Rydberg blockade on a 12-site patch of the maple-leaf lattice, at detuning Δ = −1

12 atoms sit on a triangular grid of spacing 1 (dots are empty):
   1   2   .
 3   4   5
   6   .   7
 8   9  10
  11  12   .
A radius of 1.3 blockades 20 pairs: 1–2, 1–3, 1–4, 2–4, 2–5, 3–4, 3–6, 4–5, 4–6, 5–7, 6–8, 6–9, 7–10, 8–9, 8–11, 9–10, 9–11, 9–12, 10–12, 11–12. No such pair may be doubly excited. In units of half the Rabi frequency, H = −Σ σˣᵢ − Δk on the allowed configurations, where k counts excited atoms and Δ = −1. Bound the lowest energy E₀.

Bounds, including those on Hψ/ψ, ⟨k⟩ and the cliques' levels, are rounded outwards (lower ones down, upper ones up). Widths come from the printed bounds.

Keeping the blockade only inside the cliques {1,3,4}, {2,5}, {6,8}, {7,10}, {9,11,12} enlarges the space, which can only lower the energy. Each clique is then a superatom whose drive grows as √size, with lowest level −(−1 + √(1 + 4×3))/2 > −1.303 and −(−1 + √(1 + 4×2))/2 = −1, so E₀ ≥ −2×1.303 − 3×1 = −5.606.

Off-diagonal elements are ≤ 0, so E₀ ≥ min Hψ/ψ for any ψ > 0 (Barta). The N(k) configurations with k excitations leave at most F(k) atoms free to be excited. Take ψ = 0.47ᵏ. Then Hψ/ψ (last column) is lowest for an excited set that leaves the most free:
k | N | such a set | its free atoms | F | −k/0.47 + k − 0.47F ≥
0 | 1 | {} | {1…12} | 12 | −5.64
1 | 12 | {7} | {1,2,3,4,6,8,9,11,12} | 9 | −5.36
2 | 46 | {1,5} | {6,8…12} | 6 | −5.08
3 | 63 | {2,3,7} | {8,9,11,12} | 4 | −5.27
4 | 27 | {1,5,6,10} | {11} | 1 | −4.99
5 | 2 | {1,5,6,10,11} | {} | 0 | −5.64
So this ψ gives E₀ ≥ −5.64. From above, ψ = 0.4ᵏ weights the rows by N×0.16ᵏ ≈ 1, 1.92, 1.18, 0.258, 0.0177, 0.000210. The unrounded weights give ⟨k⟩ ≥ 1.170, so E₀ ≤ −(−1 + 2/0.4)⟨k⟩ ≤ −4.68.

Now let ψ be any function of k. Barta gives E₀ ≥ −5.28 if every ratio r(k) = ψ(k+1)/ψ(k) has F(k)r(k) ≤ 5.28 + k − k/r(k−1). Rounding each down:
  r(0) = 5.28/12 → 0.44
  r(1) = (5.28 + 1 − 1/0.44)/9 → 0.4452
  r(2) = (5.28 + 2 − 2/0.4452)/6 → 0.4646
  r(3) = (5.28 + 3 − 3/0.4646)/4 → 0.4557
  r(4) = (5.28 + 4 − 4/0.4557)/1 → 0.5022
and finally 5.28 + 5 − 5/0.5022 ≈ 0.32 ≥ 0. This is a tridiagonal eigenproblem with squared off-diagonals (k+1)F(k) = 12, 18, 18, 16, 5. Rayleigh's upper bound replaces F(k) by its mean (k+1)N(k+1)/N(k), giving 12, 2²×46/12 ≈ 15.3, 3²×63/46 ≈ 12.3, 4²×27/63 ≈ 6.86, 5²×2/27 ≈ 1.85.

Or each excited atom brings its own factor:
atoms | neighbours | factor | true occupation ≈
7 | 7: {5,10} | 0.55 | 0.14
1, 11 | 1: {2,3,4} | 0.48 | 0.11
2, 12 | 2: {1,4,5} | 0.46 | 0.11
3, 8 | 3: {1,4,6} | 0.46 | 0.12
5, 10 | 5: {2,4,7} | 0.48 | 0.11
6 | 6: {3,4,8,9} | 0.48 | 0.10
4, 9 | 4: {1,2,3,5,6} | 0.3 | 0.05
Of the 151 configurations, none is worse than the first of these three:
  {2,3,7,8,12} excited, none free: 5 − 4/0.46 − 1/0.55 ≥ −5.514
  {2,3,7,9} excited, none free: 4 − 2/0.46 − 1/0.55 − 1/0.3 ≥ −5.500
  {4,7,9} excited, none free: 3 − 2/0.3 − 1/0.55 ≥ −5.485
So E₀ ≥ −5.514, against −5.64 with one factor.

Barta's and Rayleigh's bounds, each optimized separately, with parameters counted after symmetry and widths relative to the 4.729 that driving provably gains:
  ψ(k), from the two tridiagonal eigenvalues (5 parameters): [−5.2794, −4.6893], 12%
  a factor per excited atom (7 parameters): [−5.4169, −4.7208], 15%
  × a function of k (11 parameters): [−4.9739, −4.7234], 5.3%
  × a factor per free atom (18 parameters): [−4.7527, −4.7289], 0.50%
  × pair factors at distance 2 in the blockade graph (24 parameters): [−4.7432, −4.7289], 0.30%
  eigenvector (all 151 configurations): [−4.7291, −4.7290]

Elsewhere ψ(k) gives [−2.59, −2.46] at Δ = −4, [−7.15, −6.14] at Δ = 0, [−13.09, −11.42] at Δ = 2 and [−100.26, −100.09] at Δ = 20. For large Δ the ends approach −5Δ − 5/Δ and −5Δ − 1.85/Δ.